Raising a lower bound with batches of operators: two C–H σ bonds and one C–O σ bond of methyl nitrite with its C–H7 bond stretched to 2.05 Å

Methyl nitrite (CH₃NO₂, SMILES CON=O, with its heavy atoms numbered from the left), with its C–H7 bond stretched from 1.09 to 2.05 Å. Bond lengths in Å: C–O2 1.42; C–H6 1.08. We keep 6 electrons in 6 localized RHF/6-31G* orbitals, and freeze the other 26. Filled in the mean field: 1 = σ(C–O2), 2 = σ(C–H6), 3 = σ(C–H7). Empty: 4 = σ*(C–H7), 5 = σ*(C–O2), 6 = σ*(C–H6).

Let a_p and b_p remove an up and a down electron from orbital p, and E_pq = a_p†a_q + b_p†b_q. Then H = Σ h_pq E_pq + ½ Σ (pq|rs) (E_pq E_rs − δ_qr E_ps) is defined by these rounded integrals, with h_pq = h_qp and (pq|rs) = (qp|rs) = (rs|pq). Any others are set to zero. That can drop small repulsion integrals, apart from their mean field, which we add to h. With that and the rounding, this H is only a model of the active space. Energies are in millihartree.
h11 = −3289, h22 = −2889, h33 = −2134, h44 = −2082, h55 = −2260, h66 = −1944, h12 = −138, h13 = −58, h15 = −118, h16 = −29, h23 = −54, h24 = −38, h25 = −69, h26 = −282, h34 = −441, h35 = −10, h36 = −16, h45 = −16, h46 = 3, h56 = −13
(11|11) = 844, (11|22) = 389, (11|33) = 313, (11|44) = 363, (11|55) = 681, (11|66) = 386, (22|22) = 715, (22|33) = 331, (22|44) = 371, (22|55) = 450, (22|66) = 647, (33|33) = 459, (33|44) = 461, (33|55) = 340, (33|66) = 323, (44|44) = 497, (44|55) = 396, (44|66) = 363, (55|55) = 645, (55|66) = 442, (66|66) = 641
(12|12) = 10, (13|13) = 8, (14|14) = 14, (15|15) = 167, (16|16) = 11, (23|23) = 17, (24|24) = 22, (25|25) = 28, (26|26) = 156, (34|34) = 165, (35|35) = 15, (36|36) = 13, (45|45) = 24, (46|46) = 19, (56|56) = 24
(11|12) = 15, (11|13) = 7, (11|14) = −28, (11|15) = −112, (11|16) = −7, (11|25) = 42, (11|26) = 83, (11|34) = 113, (11|35) = 25, (11|36) = −11, (11|45) = 38, (11|46) = −21, (11|56) = 22, (22|12) = 10, (22|15) = 77, (22|16) = 23, (22|23) = −9, (22|25) = 6, (22|26) = 14, (22|34) = 126, (22|35) = −17, (22|36) = 27, (22|45) = −21, (22|56) = 13, (33|13) = 9, (33|14) = 20, (33|15) = 49, (33|23) = 22, (33|24) = 22, (33|25) = −6, (33|26) = 59, (33|34) = −10, (33|46) = 6, (33|56) = −12, (44|13) = 9, (44|14) = 19, (44|15) = 55, (44|23) = 18, (44|24) = 18, (44|26) = 80, (44|34) = 8, (44|56) = −10, (55|12) = 13, (55|13) = 7, (55|14) = −16, (55|15) = −23, (55|25) = 25, (55|26) = 105, (55|34) = 133, (55|35) = 9, (55|36) = −7, (55|45) = 16, (55|46) = −19, (55|56) = 10, (66|12) = 6, (66|13) = 7, (66|15) = 77, (66|16) = 18, (66|23) = −11, (66|24) = −6, (66|26) = −14, (66|34) = 123, (66|35) = −12, (66|36) = 23, (66|45) = −15, (66|56) = 8
(12|15) = 9, (12|16) = 8, (12|25) = 14, (12|26) = 10, (12|56) = 12, (13|14) = 8, (13|15) = 12, (13|34) = 13, (13|35) = 8, (13|45) = 10, (14|15) = 24, (14|24) = 6, (14|35) = 8, (14|45) = 8, (15|16) = 8, (15|26) = 33, (15|34) = 34, (15|35) = −7, (15|45) = −16, (15|46) = −6, (15|56) = −8, (16|25) = 11, (16|56) = 14, (23|24) = 19, (23|25) = −6, (23|26) = 15, (23|34) = 6, (23|36) = 8, (23|46) = 12, (24|25) = −7, (24|26) = 9, (24|36) = 11, (24|46) = 16, (25|26) = 6, (25|56) = 22, (26|34) = 43, (26|36) = −12, (26|46) = −8, (26|56) = −6, (34|36) = 6, (34|46) = −7, (35|45) = 18, (36|46) = 14

E₀ is the lowest energy of this finite-basis H for 6 electrons with total spin 0. ⟨H⟩ is linear in the moments γ_pq = ⟨E_pq⟩ and Γ(pq|rs) = ⟨E_pq E_rs⟩ − δ_qr γ_ps, the spin-free one- and two-electron reduced density matrices (RDMs). As H is real, we can take the state to be real, with γ_pq = γ_qp and Γ(pq|rs) = Γ(rs|pq) = Γ(qp|sr). Minimizing ⟨H⟩ over all values of the moments that meet a chosen set of necessary conditions is a semidefinite program, and gives a lower bound (the variational 2-RDM method, or bootstrap).

Our operators are the excitations E_pq, the triplet excitations M_pq = √6 b_p†a_q, the singlet pairs S_pq = b_q a_p + b_p a_q, the triplet pairs T_pq = √6 a_q a_p, the hole pairs S† and T†, and c_p = √2 a_p and c†. The square roots only clear fractions. Averaging a state over all directions of its spin leaves γ and Γ unchanged, so we always do so, for trial states too. Then γ and Γ determine the averages of our operators' products.

The N-representability conditions that we impose are:
- Sum rules, two for the number of electrons and one for the total spin: Σ γ_pp = 6, Σ_r Γ(pq|rr) = 5γ_pq and Σ_r Γ(pr|rq) = −γ_pq.
- Box bounds: 0 ≤ γ_pp ≤ 2, 0 ≤ Γ(pp|qq) ≤ 4, and any other γ is within ±1 and Γ within ±2.
- ⟨A†A⟩ ≥ 0 for each single operator A above.
- The square O†O has ⟨O†O⟩ ≥ 0 for every real combination O of the operators in a chosen basis, so that their moment matrix ⟨A†B⟩ is positive semidefinite. It has a block for each type of operator, and the constant 1 counts as type E. Complete blocks give the P (S, T), Q (S†, T†) and G (E, M) conditions.

This H is small enough to diagonalize, so we do that first. To make a trial state, we take the main kets of the exact lowest state, and optimize and round their amplitudes. This trial state, which we don't normalize, gives an upper bound. In its kets, pq creates the singlet pair a_p†b_q† + a_q†b_p†, and pp creates a_p†b_p†.
ψ = 200|11 22 33⟩ − 62|11 22 44⟩ − 17|11 33 66⟩ − 15|22 33 55⟩ + 5|11 44 66⟩ + 5|22 44 55⟩ − 4|11 22 46⟩ + 3|11 23 46⟩ − 3|15 26 33⟩ + 2|11 22 34⟩ − 2|11 23 66⟩ − 2|11 33 44⟩ − 2|11 33 55⟩ − 2|13 22 44⟩ + 2|13 22 45⟩ − 2|16 25 33⟩ − 2|22 33 45⟩ − |11 26 34⟩ + |11 26 44⟩ − |11 33 46⟩ − |13 22 55⟩ + |15 22 33⟩ − |15 22 34⟩ + |15 26 44⟩ + |33 55 66⟩
Its energy is U ≈ −10628.386, and its correlation energy, counted from its first ket, is 84. The orbitals hold 1.99, 1.98, 1.82, 0.18, 0.01 and 0.02 electrons. By the gap we mean U minus the lower bound, and by a gain or loss a rise or fall of the lower bound. We also solve with complete blocks beforehand, and use that bound and E₀ to judge our progress and decide when to stop.

We start from 21 operators, and add 28 by a quick search that, after each solve, takes the candidate with the highest estimated gain per operator. That gives this basis:
Complete blocks: S†
Block E: E15, E26, E32, E34, E35, E36, E43, E44, E45, E46, E56
Block S: S26, S44, S45, S55, S66
Block T†: all but T36†, T45† and T46†
The bound is then −10859.5.

For a large molecule, one solve for each operator is too slow, so here we add batches of up to 5. A candidate is an operator or small group that would give its block a negative eigenvalue at the minimizer, and its square is that of the lowest eigenvector. In each round we shortlist up to 80 candidates, by cheap estimates that use ψ. Choices are made before rounding, and ties or very near ties are broken arbitrarily. Gains, losses and computed bounds follow from the rounded gaps, so a very small gain or loss shows as zero. Moments, matrix entries, weights and other diagnostics are each rounded from unrounded values, so they can disagree in the last digits, or show as zero when small. Numbers are computed in floating point unless they are called proved. Proved bounds are rounded outwards, and the windows between them come from the printed numbers, as do percentages. By the minimizer we mean the optimal moments, taken near their analytic centre if they aren't unique.

If a square averages to −v at the minimizer, forcing it up to zero should raise the bound by about kv²/2, where k is its stiffness. A new operator often gains more than that, since it allows other squares too. One extra solve gives the stiffness of every square: 1/k = gᵀ(∇²Φ)⁻¹g, where g is the gradient of that average with respect to the independent moments, and Φ = −μ Σ log det is the interior-point solver's barrier, summed over the blocks and scalar inequalities, at the central path's point with μ = gap/200.

Candidates can overlap, if they push the minimizer the same way. With C_ij = g_iᵀ(∇²Φ)⁻¹g_j, the overlap of two is C_ij/√(C_ii C_jj), and a batch's joint estimate is the maximum of w·v − wᵀCw/2 over weights w ≥ 0. We fill batches in several ways: by violation per operator, by estimate per operator, by whatever adds most to the joint estimate per operator, and by estimate within each of the two most promising blocks, if that gives a full batch that is new. To offset the factors √6, we divide the violations in blocks M, T and T† by 3 before comparing them. We then solve again for each batch and keep the best. The gains of single candidates and pairs are shown only for comparison, and the pairs are mostly those with the lowest and highest overlaps.

The dual solution is a certificate: it writes ⟨H⟩ as the bound plus nonnegative terms, such as weighted squares. A term's slack is its value in ψ, so the slacks add up to the gap and show where the bound, or ψ, falls short. In a tight certificate, an operator's square can therefore have a large weight only if the operator nearly annihilates ψ. A certificate's split into squares isn't unique, so squares that we quote in different places can come from different splits.

Round 1. The gap is 231.1.
Slack in each block or other part of the certificate, leaving out any that rounds to zero: single operators 2, E 30, S 5, S† 170, T† 24.
Terms with most slack, taking at most one from each block: the square of S35† − 0.83 S16† + 0.79 S45† − 0.76 S56† + … with weight 21 has 51; the square of E26 + 0.96 E34 + 0.95 E15 + 0.9 E43 + … with weight 29 has 23.
The candidates in any of the batches:
add | lowest eigenvector of the enlarged matrix | eigenvalue −v | eigenvector's square in ψ | k | kv²/2 | gain
E33 | 0.5 E46 + 0.4 E26 + 0.4 E15 − 0.3 E33 + … | −0.33 | 0.45 | 88 | 4.8 | 16.2
E54 | 0.7 E56 − 0.7 E54 − 0.2 E46 − 0.07 E35 + … | −1.5 | 0.08 | 11 | 12 | 10.9
E55 | 0.7 E55 + 0.5 E26 − 0.3 E46 − 0.2 E15 + … | −0.73 | 0.024 | 38 | 10 | 32.5
E62 | 0.6 E15 + 0.4 E26 + 0.3 E62 + 0.3 E43 + … | −0.27 | 0.22 | 270 | 10 | 21.9
E65 | 0.7 E65 − 0.7 E45 − 0.2 E15 − 0.08 E44 + … | −1.3 | 0.02 | 18 | 15 | 16.2
E66 | 0.7 E66 + 0.3 E15 − 0.3 E45 − 0.3 E35 + … | −0.83 | 0.070 | 82 | 28 | 34.9
S15 | 0.7 S15 − 0.6 S55 − 0.3 S45 + 0.1 S66 + … | −0.55 | 0.013 | 130 | 20 | 23.0
S22 | S66 + 0.2 S22 + 0.2 S55 + 0.08 S26 + … | −0.17 | 0.060 | 520 | 7.5 | 10.8
S25 | 0.7 S25 + 0.6 S55 − 0.3 S66 + 0.2 S26 + … | −0.45 | 0.021 | 100 | 10 | 13.1
S34 | 0.7 S34 + 0.5 S55 + 0.4 S66 − 0.3 S44 + … | −0.51 | 0.042 | 70 | 9.1 | 7.7
S56 | 0.7 S56 − 0.6 S45 + 0.3 S66 + 0.2 S44 + … | −1.8 | 0.02 | 17 | 28 | 21.4
Some pairs of them:
one | other | overlap | gain from both
E33 | E54 | 0.51 | 33.1
E33 | E55 | −0.50 | 52.6
E54 | E65 | 0.93 | 19.5
E55 | E66 | 0.20 | 74.4
The batches:
filled by | candidates | sum of estimates | joint estimate | gain
most violated | S56; E54; E65; E66; E55 | 93 | 70 | 126.2
highest estimates | S56; E66; S15; E65; E54 | 103 | 70 | 83.3
best joint estimate | S56; S15; E66; E33; E55 | 90.8 | 99 | 127.0
block E only | E66; E65; E54; E55; E62 | 75 | 78 | 148.5
block S only | S56; S15; S25; S34; S22 | 74.6 | 71 | 88.8
We keep E54, E55, E62, E65 and E66. The new certificate has E62 in the square of E26 + 0.82 E15 + 0.57 E34 + 0.29 E62 + …, with weight 76, and its cross terms with E62 supply 36 of the coefficient 66 of Γ(15|26) in ⟨H⟩.

Round 2. The gap is 82.6.
Slack by part: single operators 1, E 24, S 2, S† 50, T† 6.
Terms with most slack: the square of S11† + 0.68 S22† + 0.33 S34† + 0.32 S25† + … with weight 81 has 19; the square of E15 + 0.96 E34 + 0.6 E26 + 0.53 E43 + … with weight 62 has 11.
The candidates in any of the batches:
add | eigenvector | −v | in ψ | k | kv²/2 | gain
1 | 0.6 E34 + 0.5 E15 − 0.3 E36 − 0.2 + … | −0.048 | 0.080 | 1000 | 1.2 | 3.4
E11 | 0.6 E15 + 0.5 E34 − 0.3 E36 − 0.1 E11 + … | −0.048 | 0.084 | 850 | 1.0 | 3.2
E16 | 0.8 E16 + 0.5 E54 − 0.2 E46 + 0.2 E66 + … | −0.33 | 0.049 | 16 | 0.9 | 6.4
E25 | 0.7 E25 + 0.4 E65 + 0.4 E55 + 0.3 E34 + … | −0.27 | 0.009 | 13 | 0.5 | 6.9
E33 | 0.6 E34 + 0.4 E15 + 0.3 E43 − 0.2 E33 + … | −0.085 | 0.12 | 610 | 2.2 | 5.6
E51 | 0.6 E15 − 0.6 E46 + 0.3 E51 + 0.3 E26 + … | −0.17 | 0.13 | 400 | 5.8 | 14.7
E64 | 0.7 E15 − 0.6 E64 − 0.2 E36 + 0.1 E34 + … | −0.35 | 0.080 | 83 | 5.1 | 8.9
S11 | S55 + 0.2 S11 + 0.1 S66 + 0.1 S44 + … | −0.11 | 0.046 | 280 | 1.7 | 1.8
S15 | 0.7 S15 + 0.4 S66 − 0.4 S45 − 0.3 S55 + … | −0.17 | 0.010 | 150 | 2.2 | 4.8
S22 | S66 + 0.2 S55 + 0.2 S22 + 0.1 S44 + … | −0.10 | 0.034 | 550 | 2.8 | 3.9
S25 | 0.7 S25 + 0.7 S55 − 0.1 S45 − 0.08 S66 + … | −0.30 | 0.016 | 94 | 4.2 | 5.1
S34 | 0.7 S34 + 0.7 S66 + 0.2 S55 − 0.1 S44 + … | −0.27 | 0.023 | 60 | 2.2 | 2.7
Some pairs of them:
one | other | overlap | gain from both
1 | E11 | 0.95 | 12.2
1 | E51 | 0.02 | 17.2
E33 | S34 | −0.16 | 9.8
E51 | E64 | 0.82 | 21.5
The batches:
filled by | candidates | sum of estimates | joint estimate | gain
most violated | E64; E16; S25; E25; S34 | 12.9 | 12 | 22.9
highest estimates | E51; E64; S25; S22; E33 | 20.1 | 17 | 33.2
best joint estimate | E51; S25; S22; S15; S34 | 17.2 | 20 | 31.1
block S only | S25; S22; S15; S34; S11 | 13.1 | 14 | 25.1
block E only | E51; E64; E33; 1; E11 | 15.3 | 8.3 | 42.3
We keep the constant, E11, E33, E51 and E64. The sum E11 + E55 counts the electrons in σ(C–O2) and σ*(C–O2) together, and that number fluctuates much less than its parts: its variance is 0.00076 in ψ, against 0.025 for E11 alone. The new certificate has E11 in the square of E55 + 0.83 E11 − 0.79 E15 − 2.6 + …, with weight 108.

Round 3. The gap is 40.3.
Terms with most slack: the square of S22† + 0.89 S15† + 0.67 S11† + 0.6 S25† + … with weight 43 has 10; the square of E26 + 0.83 E15 + 0.45 E34 + 0.22 E43 + … with weight 127 has 3.1.
The off-diagonal moments that lower the minimizer's energy most, relative to ψ, are Γ(26|26) = −0.26 (−0.17 in ψ; coefficient 156 in ⟨H⟩, counting every term with this moment), Γ(15|15) = −0.23 (−0.15 in ψ; coefficient 167 in ⟨H⟩), γ34 = 0.025 (0.012 in ψ; coefficient −882 in ⟨H⟩) and Γ(25|55) = −0.12 (0.00 in ψ; coefficient 50 in ⟨H⟩).
The candidates in any of the batches:
add | eigenvector | −v | in ψ | k | kv²/2 | gain
E14 | 0.7 E14 − 0.6 E55 + 0.3 E66 + 0.2 E44 + … | −0.18 | 0.015 | 19 | 0.3 | 3.7
E24 | 0.7 E24 − 0.5 E66 − 0.3 E54 + 0.2 E55 + … | −0.19 | 0.030 | 24 | 0.4 | 4.8
E25 | 0.7 E25 − 0.4 E66 + 0.4 E55 − 0.3 E45 + … | −0.21 | 0.014 | 62 | 1.4 | 5.6
S15 | 0.7 S15 + 0.5 S66 − 0.5 S45 + 0.1 S44 + … | −0.19 | 0.013 | 150 | 2.7 | 4.0
S16 | 0.7 S16 + 0.7 S66 + 0.2 S45 + 0.07 S44 + … | −0.10 | 0.023 | 110 | 0.6 | 0.7
S25 | 0.7 S25 + 0.7 S55 + 0.07 S26 − 0.05 S45 + … | −0.22 | 0.017 | 110 | 2.7 | 3.3
S34 | 0.7 S34 + 0.5 S55 + 0.5 S66 + 0.05 S26 + … | −0.13 | 0.016 | 160 | 1.4 | 1.4
S46 | 0.7 S26 − 0.7 S46 + 0.2 S44 − 0.1 S45 + … | −0.14 | 0.010 | 190 | 1.9 | 1.9
S56 | 0.7 S56 − 0.7 S26 − 0.2 S44 − 0.07 S45 + … | −0.13 | 0.012 | 140 | 1.2 | 1.3
Some pairs of them:
one | other | overlap | gain from both
E24 | E25 | 0.74 | 9.3
E25 | S56 | 0.46 | 5.6
S15 | S25 | −0.01 | 7.6
S46 | S56 | −0.26 | 4.1
The batches:
filled by | candidates | sum of estimates | joint estimate | gain
most violated | S25; E25; S15; E24; E14 | 7.5 | 6.2 | 15.3
highest estimates | S15; S25; S46; E25; S34 | 10.1 | 11 | 13.9
best joint estimate | S15; S25; S46; S34; S16 | 9.3 | 12 | 15.1
block S only | S15; S25; S46; S34; S56 | 9.9 | 11 | 14.2
We keep E14, E24, E25, S15 and S25. Since E24 puts an electron into the nearly full σ(C–H6), it nearly annihilates ψ, and its square averages to only 0.0017 there. The new certificate has E24 in the square of E33 − 0.93 E34 + 0.54 E24 − 2.36 + …, with weight 43.

Round 4. The gap is 25.00.
Off the diagonal, the energy is lowered most by Γ(15|15) = −0.22 (−0.15 in ψ; coefficient 167 in ⟨H⟩), Γ(26|26) = −0.22 (−0.17 in ψ; coefficient 156 in ⟨H⟩), γ34 = 0.020 (0.012 in ψ; coefficient −882 in ⟨H⟩) and Γ(11|26) = −0.037 (−0.006 in ψ; coefficient 166 in ⟨H⟩).
The candidates in any of the batches:
add | eigenvector | −v | in ψ | k | kv²/2 | gain
E16 | 0.7 E16 + 0.4 E66 − 0.4 E55 + 0.2 E56 + … | −0.14 | 0.016 | 20 | 0.20 | 2.71
M11, M66 | 0.8 M11 − 0.6 M66 | −0.010 | 0.0053 | 1600 | 0.08 | 0.12
M16, M66 | 0.7 M66 − 0.7 M16 | −0.25 | 0.005 | 54 | 1.7 | 1.52
S16 | 0.7 S16 + 0.7 S66 + 0.08 S15 − 0.04 S45 + … | −0.15 | 0.022 | 130 | 1.5 | 1.68
S22 | 0.8 S66 + 0.4 S15 + 0.4 S55 + 0.1 S22 + … | −0.021 | 0.014 | 770 | 0.17 | 0.22
S33 | 0.7 S44 + 0.5 S55 + 0.4 S66 + 0.3 S33 + … | −0.13 | 0.023 | 91 | 0.77 | 1.26
S34 | 0.7 S34 + 0.5 S66 + 0.5 S55 + 0.1 S44 + … | −0.13 | 0.017 | 190 | 1.6 | 1.63
S56 | 0.7 S56 − 0.7 S15 − 0.08 S45 − 0.06 S44 + … | −0.088 | 0.0029 | 150 | 0.58 | 0.55
Some pairs of them:
one | other | overlap | gain from both
M11, M66 | S16 | −0.30 | 1.92
M11, M66 | S34 | −0.03 | 1.67
M16, M66 | S16 | 0.95 | 1.68
M16, M66 | S56 | 0.49 | 1.53
The batches:
filled by | candidates | sum of estimates | joint estimate | gain
most violated | S16; E16; S34; S33; S56 | 4.65 | 4.2 | 5.75
highest estimates | S34; S16; M16, M66; S33 | 5.57 | 4.3 | 4.85
best joint estimate | S34; S16; S33; M11, M66 | 3.95 | 4.8 | 4.97
block S only | S34; S16; S33; S56; S22 | 4.62 | 4.2 | 6.14
We keep S16, S22, S33, S34 and S56. To see why S66 and S22 go together, note that S66|11 33 66⟩ = S22|11 22 33⟩. These kets have amplitudes −17 and 200 in ψ, so they cancel in S66 + 0.085 S22. Its square averages to 0.00080 in ψ, against 0.029 for S66 alone.

Round 5. The gap is 18.86.
Terms with most slack: the square of S22† + 0.97 S11† − 0.55 S13† − 0.33 S23† + … with weight 61 has 2.8; the square of E15 + 0.85 E26 + 0.4 E34 + 0.75 + … with weight 177 has 1.5.
The candidates in any of the batches:
add | eigenvector | −v | in ψ | k | kv²/2 | gain
E13 | 0.7 E13 + 0.4 E66 − 0.4 E55 + 0.2 E54 + … | −0.035 | 0.018 | 3.5 | <0.01 | 0.36
E16 | 0.7 E16 + 0.4 E45 − 0.4 E36 − 0.3 E46 + … | −0.055 | 0.0077 | 4.1 | 0.01 | 0.41
E23 | 0.7 E23 − 0.4 E66 + 0.3 E55 + 0.2 E64 + … | −0.023 | 0.015 | 1000 | 0.26 | 0.66
M11, M66 | 0.7 M11 − 0.7 M66 | −0.018 | 0.0059 | 2700 | 0.44 | 0.24
S11 | 0.8 S55 + 0.4 S44 + 0.2 S34 + 0.1 S11 + … | −0.025 | 0.013 | 1500 | 0.47 | 0.80
S13 | 0.5 S55 − 0.5 S45 + 0.5 S44 − 0.1 S13 + … | −0.018 | 0.021 | 1000 | 0.16 | 0.19
S23 | 0.9 S66 + 0.4 S44 − 0.2 S26 − 0.1 S23 + … | −0.023 | 0.021 | 1500 | 0.40 | 0.71
S35 | 0.7 S35 − 0.4 S15 + 0.4 S25 + 0.3 S66 + … | −0.022 | 0.0090 | 610 | 0.15 | 0.27
S36 | 0.7 S36 − 0.5 S26 − 0.2 S45 + 0.2 S34 + … | −0.024 | 0.0090 | 1100 | 0.32 | 0.49
S46 | 0.7 S46 + 0.6 S15 − 0.3 S16 + 0.2 S45 + … | −0.040 | 0.0042 | 46 | 0.04 | 0.11
T15, T35 | 0.8 T15 − 0.6 T35 | −0.024 | 0.011 | 580 | 0.17 | 0.36
T24, T26, T36 | 0.8 T26 − 0.6 T36 − 0.2 T24 | −0.040 | 0.014 | 930 | 0.74 | 1.18
Some pairs of them:
one | other | overlap | gain from both
E13 | E16 | −0.38 | 0.60
E23 | T24, T26, T36 | 0.49 | 1.45
M11, M66 | S46 | 0.01 | 0.36
S36 | T24, T26, T36 | 0.49 | 1.46
The batches:
filled by | candidates | sum of estimates | joint estimate | gain
most violated | E16; S46; E13; S11; S36 | 0.84 | 0.92 | 2.18
highest estimates | S11; S23; S36; E23; S13 | 1.61 | 1.4 | 2.86
best joint estimate | S11; S23; E23; M11, M66 | 1.57 | 1.6 | 2.37
block S only | S11; S23; S36; S13; S35 | 1.50 | 1.4 | 2.85
block T only | T24, T26, T36; T15, T35 | 0.91 | 0.88 | 1.51
We keep E23, S11, S13, S23 and S36. Since E23 puts an electron into the nearly full σ(C–H6), it nearly annihilates ψ, and its square averages to only 0.017 there. The new certificate has E23 in the square of E26 − 0.52 E33 − 0.47 E23 + 1.97 + …, with weight 46, and its cross terms with E23 supply −85 of the coefficient −108 of γ23 in ⟨H⟩.

Round 6. The gap is 16.00.
Off the diagonal, the energy is lowered most by Γ(15|15) = −0.19 (−0.15 in ψ; coefficient 167 in ⟨H⟩), Γ(26|26) = −0.21 (−0.17 in ψ; coefficient 156 in ⟨H⟩), γ34 = 0.018 (0.012 in ψ; coefficient −882 in ⟨H⟩) and Γ(11|15) = 0.026 (0.009 in ψ; coefficient −224 in ⟨H⟩).
The candidates in any of the batches:
add | eigenvector | −v | in ψ | k | kv²/2 | gain
E13 | 0.8 E13 + 0.4 E66 − 0.3 E55 + 0.2 E54 + … | −0.024 | 0.017 | 3.8 | <0.01 | 0.35
E16 | 0.7 E16 − 0.4 E36 − 0.4 E46 + 0.2 E45 + … | −0.032 | 0.0088 | 2.1 | <0.01 | 0.36
E21 | 0.6 E21 + 0.5 E23 + 0.4 E65 + 0.3 E24 + … | −0.014 | 0.0092 | 1500 | 0.15 | 0.22
E31 | 0.7 E45 + 0.5 E36 + 0.3 E31 + 0.2 E66 + … | −0.023 | 0.022 | 41 | 0.01 | 0.32
M26, M34, M43, M62 | 0.7 M26 + 0.7 M34 − 0.2 M43 − 0.1 M62 | −0.10 | 0.015 | 130 | 0.65 | 1.01
S12 | 0.5 S56 − 0.5 S55 − 0.4 S45 + 0.08 S12 + … | −0.0090 | 0.012 | 3300 | 0.13 | 0.23
S14 | 0.6 S44 − 0.5 S16 − 0.3 S55 + 0.2 S14 + … | −0.0045 | 0.0092 | 1700 | 0.02 | 0.10
S24 | 0.7 S26 − 0.4 S45 − 0.4 S16 − 0.1 S24 + … | −0.0031 | 0.0073 | 4800 | 0.02 | 0.09
S35 | 0.7 S35 − 0.6 S36 + 0.2 S25 + 0.1 S44 + … | −0.030 | 0.012 | 260 | 0.12 | 0.28
S46 | 0.8 S46 + 0.5 S45 − 0.3 S16 + 0.3 S15 + … | −0.036 | 0.0080 | 150 | 0.10 | 0.33
Some pairs of them:
one | other | overlap | gain from both
E13 | E16 | −0.77 | 0.50
E13 | E31 | 0.74 | 0.53
E13 | M26, M34, M43, M62 | 0.01 | 1.19
S35 | S46 | 0.50 | 0.54
The batches:
filled by | candidates | sum of estimates | joint estimate | gain
most violated | S46; E16; S35; E13; E31 | 0.23 | 0.16 | 0.97
highest estimates | M26, M34, M43, M62; E21 | 0.80 | 0.80 | 1.17
best joint estimate | M26, M34, M43, M62; S12 | 0.78 | 0.91 | 1.28
block S only | S12; S35; S46; S24; S14 | 0.39 | 0.33 | 1.01
We keep M26, M34, M43, M62 and S12. Note that M26|11 33 66⟩ = −M62|11 22 33⟩. These kets have amplitudes −17 and 200 in ψ, so they cancel in M26 − 0.085 M62. Its square averages to 0.0025 in ψ, against 0.045 for M26 alone. The new certificate has M62 in the square of M26 + 0.28 M34 − 0.12 M43 − 0.11 M62, with weight 29, and its cross terms with M62 supply 3.4 of the coefficient 22 of Γ(24|36) in ⟨H⟩.

Round 7. The gap is 14.72.
The candidates in any of the batches:
add | eigenvector | −v | in ψ | k | kv²/2 | gain
E12 | 0.6 E12 + 0.6 E56 + 0.4 E23 − 0.2 E34 + … | −0.0061 | 0.0078 | 3400 | 0.06 | 0.09
E13 | 0.8 E13 + 0.4 E66 − 0.2 E55 + 0.2 E54 + … | −0.016 | 0.016 | 2.7 | <0.01 | 0.21
E16 | 0.7 E16 − 0.5 E36 − 0.4 E46 − 0.1 E34 + … | −0.023 | 0.0059 | 1.1 | <0.01 | 0.23
E31 | 0.7 E45 + 0.5 E36 + 0.3 E31 − 0.2 E23 + … | −0.014 | 0.017 | 29 | <0.01 | 0.22
E42 | 0.5 E36 + 0.4 E26 + 0.4 E24 + 0.04 E42 + … | −0.0030 | 0.0063 | 10000 | 0.05 | 0.23
M33 | 0.7 M33 + 0.7 M26 − 0.07 M62 + … | −0.021 | 0.0046 | 350 | 0.08 | 0.11
M44 | 0.7 M26 − 0.7 M44 − 0.1 M34 − 0.06 M62 + … | −0.023 | 0.0055 | 300 | 0.08 | 0.12
M51 | 0.8 M26 + 0.5 M34 − 0.2 M43 − 0.06 M51 + … | −0.024 | 0.020 | 2300 | 0.66 | 0.82
M55 | 0.7 M55 − 0.6 M34 − 0.3 M26 + 0.2 M43 + … | −0.0062 | 0.0046 | 2600 | 0.05 | 0.15
M63 | 0.7 M26 − 0.7 M34 + 0.2 M43 + 0.04 M63 + … | −0.0081 | 0.0040 | 2200 | 0.07 | 0.15
S35 | 0.7 S35 − 0.6 S36 + 0.1 S45 + 0.1 S55 + … | −0.033 | 0.012 | 270 | 0.15 | 0.31
S46 | 0.7 S46 + 0.6 S45 − 0.4 S16 − 0.1 S66 + … | −0.033 | 0.0053 | 290 | 0.16 | 0.27
T24, T26 | T26 − 0.1 T24 | −0.0065 | 0.0037 | 8600 | 0.18 | 0.46
Some pairs of them:
one | other | overlap | gain from both
E13 | E16 | −0.74 | 0.32
M33 | M44 | 0.83 | 0.17
M33 | M63 | −0.02 | 0.27
S35 | S46 | 0.80 | 0.54
The batches:
filled by | candidates | sum of estimates | joint estimate | gain
most violated | S35; S46; E16; E13; E31 | 0.31 | 0.17 | 0.96
highest estimates | M51; S46; S35; T24, T26 | 1.15 | 1.0 | 1.83
best joint estimate | M51; M63; E12; M44; E42 | 0.92 | 1.2 | 2.10
block M only | M51; M44; M33; M63; M55 | 0.94 | 0.90 | 1.70
We keep E12, E42, M44, M51 and M63.

Round 8. The gap is 12.62.
The candidates in any of the batches:
add | eigenvector | −v | in ψ | k | kv²/2 | gain
E13 | 0.8 E13 + 0.3 E66 + 0.3 E54 − 0.2 E55 + … | −0.022 | 0.018 | 6.6 | <0.01 | 0.35
E16 | 0.7 E16 − 0.4 E45 − 0.4 E46 − 0.3 E36 + … | −0.031 | 0.0080 | 0.82 | <0.01 | 0.32
E21 | 0.5 E23 + 0.5 E21 + 0.5 E65 − 0.2 E56 + … | −0.0063 | 0.0093 | 3900 | 0.08 | 0.22
E31 | 0.8 E45 + 0.3 E31 + 0.2 E36 − 0.2 E23 + … | −0.019 | 0.020 | 14 | <0.01 | 0.36
E41 | 0.6 E26 − 0.5 E24 − 0.4 E35 − 0.07 E41 + … | −0.0092 | 0.0093 | 4500 | 0.19 | 0.71
E52 | 0.6 E25 − 0.4 E24 + 0.3 E36 + 0.05 E52 + … | −0.0041 | 0.0085 | 8300 | 0.07 | 0.20
E53 | 0.7 E14 − 0.3 E23 − 0.3 E15 + 0.04 E53 + … | −0.0031 | 0.013 | 4700 | 0.02 | 0.09
E63 | 0.6 E34 − 0.5 E26 + 0.4 E15 + 0.05 E63 + … | −0.0048 | 0.0038 | 2500 | 0.03 | 0.37
M15 | 0.8 M15 + 0.6 M26 − 0.2 M44 − 0.09 M51 + … | −0.039 | 0.014 | 840 | 0.64 | 0.92
M22 | 0.8 M22 − 0.6 M44 − 0.1 M34 + 0.05 M26 + … | −0.015 | 0.0064 | 950 | 0.11 | 0.24
M36 | 0.8 M26 − 0.4 M36 − 0.3 M34 − 0.2 M44 + … | −0.0063 | 0.0051 | 2100 | 0.04 | 0.16
M55 | 0.8 M55 + 0.4 M44 − 0.3 M26 − 0.3 M34 + … | −0.0078 | 0.0037 | 3200 | 0.10 | 0.22
M66 | 0.8 M66 + 0.6 M44 + 0.2 M34 + 0.1 M26 + … | −0.012 | 0.0033 | 1600 | 0.12 | 0.19
S35 | 0.7 S35 − 0.5 S36 + 0.3 S55 + 0.2 S45 + … | −0.022 | 0.011 | 360 | 0.09 | 0.25
S46 | 0.7 S46 + 0.4 S45 − 0.4 S16 − 0.3 S15 + … | −0.029 | 0.0049 | 150 | 0.06 | 0.20
Some pairs of them:
one | other | overlap | gain from both
E13 | E16 | −0.68 | 0.63
E63 | M66 | 0.02 | 0.52
M22 | M66 | 0.38 | 0.41
S35 | S46 | 0.39 | 0.41
The batches:
filled by | candidates | sum of estimates | joint estimate | gain
most violated | E16; S46; S35; E13; E31 | 0.15 | 0.11 | 1.09
highest estimates | M15; E41; M66; M22; M55 | 1.16 | 1.0 | 2.73
best joint estimate | M15; E41; M22; S46; E21 | 1.08 | 1.1 | 2.54
block M only | M15; M66; M22; M55; M36 | 1.01 | 0.91 | 2.23
block E only | E41; E21; E52; E63; E53 | 0.39 | 0.35 | 1.66
We keep E41, M15, M22, M55 and M66.

With 40 operators added, the bound is −10638.28 and the gap is 9.89. We stop here to keep the program small.

Gains from completing one block: E → 2.21; M → 1.92; S → 0.55; T → 0.67; T† → 0.20.
Completing every block, which gives all of P, Q and G, would leave a gap of 5.83. Adding the T1 and T2 conditions as well, ⟨O†O + OO†⟩ ≥ 0 for every cubic O, would leave 1.343.

Call an orbital full if it holds over 1.5 electrons in ψ, empty if under 0.5, and otherwise half-full. This is what the bound loses when a whole class of operators is taken out of the basis, leaving aside the constant and any linear operators:
block | takes electrons from | puts them into | operators | loss
E | full | full | 5 | 7.79
E | empty | full | 8 | 220.6
E | full | empty | 5 | 156.2
E | empty | empty | 9 | 160.5
M | empty | full | 3 | 3.43
M | full | full | 1 | 0.35
M | full | empty | 4 | 3.37
M | empty | empty | 3 | 1.12
S | full, full | – | 6 | 4.22
S | empty, full | – | 6 | 4.58
S | empty, empty | – | 5 | 8.23
S† | – | full, full | 6 | 124.6
S† | – | empty, full | 9 | 109.6
S† | – | empty, empty | 6 | 6.39
T† | – | full, full | 3 | 1.86
T† | – | empty, full | 8 | 3.24
T† | – | empty, empty | 1 | 0.02

The sum-of-squares certificate for the conditions that we chose, rounded to rational numbers and verified in exact arithmetic, proves E₀ ≥ −10638.28. These are some of its main squares:
weight | operator | slack
345 | E15 − 0.28 E11 − 0.24 E55 + 0.65 + … | 0.6
338 | E26 + 0.11 E34 + 0.1 E62 + 0.12 + … | 0.5
222 | E33 + 0.98 E44 + 0.71 E11 − 3.4 + … | 0.5
108 | E55 + 0.99 E11 + 0.55 E34 − 2 + … | 0.3
31 | E34 + 0.41 E45 − 0.35 E25 + 0.32 E43 + … | 0.3
20 | M34 − 0.58 M22 + 0.44 M44 − 0.32 M43 + … | 0.2
Note that E26|11 33 66⟩ = E62|11 22 33⟩. These kets have amplitudes −17 and 200 in ψ, so they cancel in E26 + 0.085 E62. Its square averages to 0.0024 in ψ, against 0.016 for E26 alone.

With the trial state, we have proved −10638.28 ≤ E₀ ≤ −10628.38, a window of 9.90, or 12% of ψ's correlation energy. Our earlier diagonalization gave E₀ ≈ −10629.68, so the lower bound is off by 8.60 and the upper by 1.30.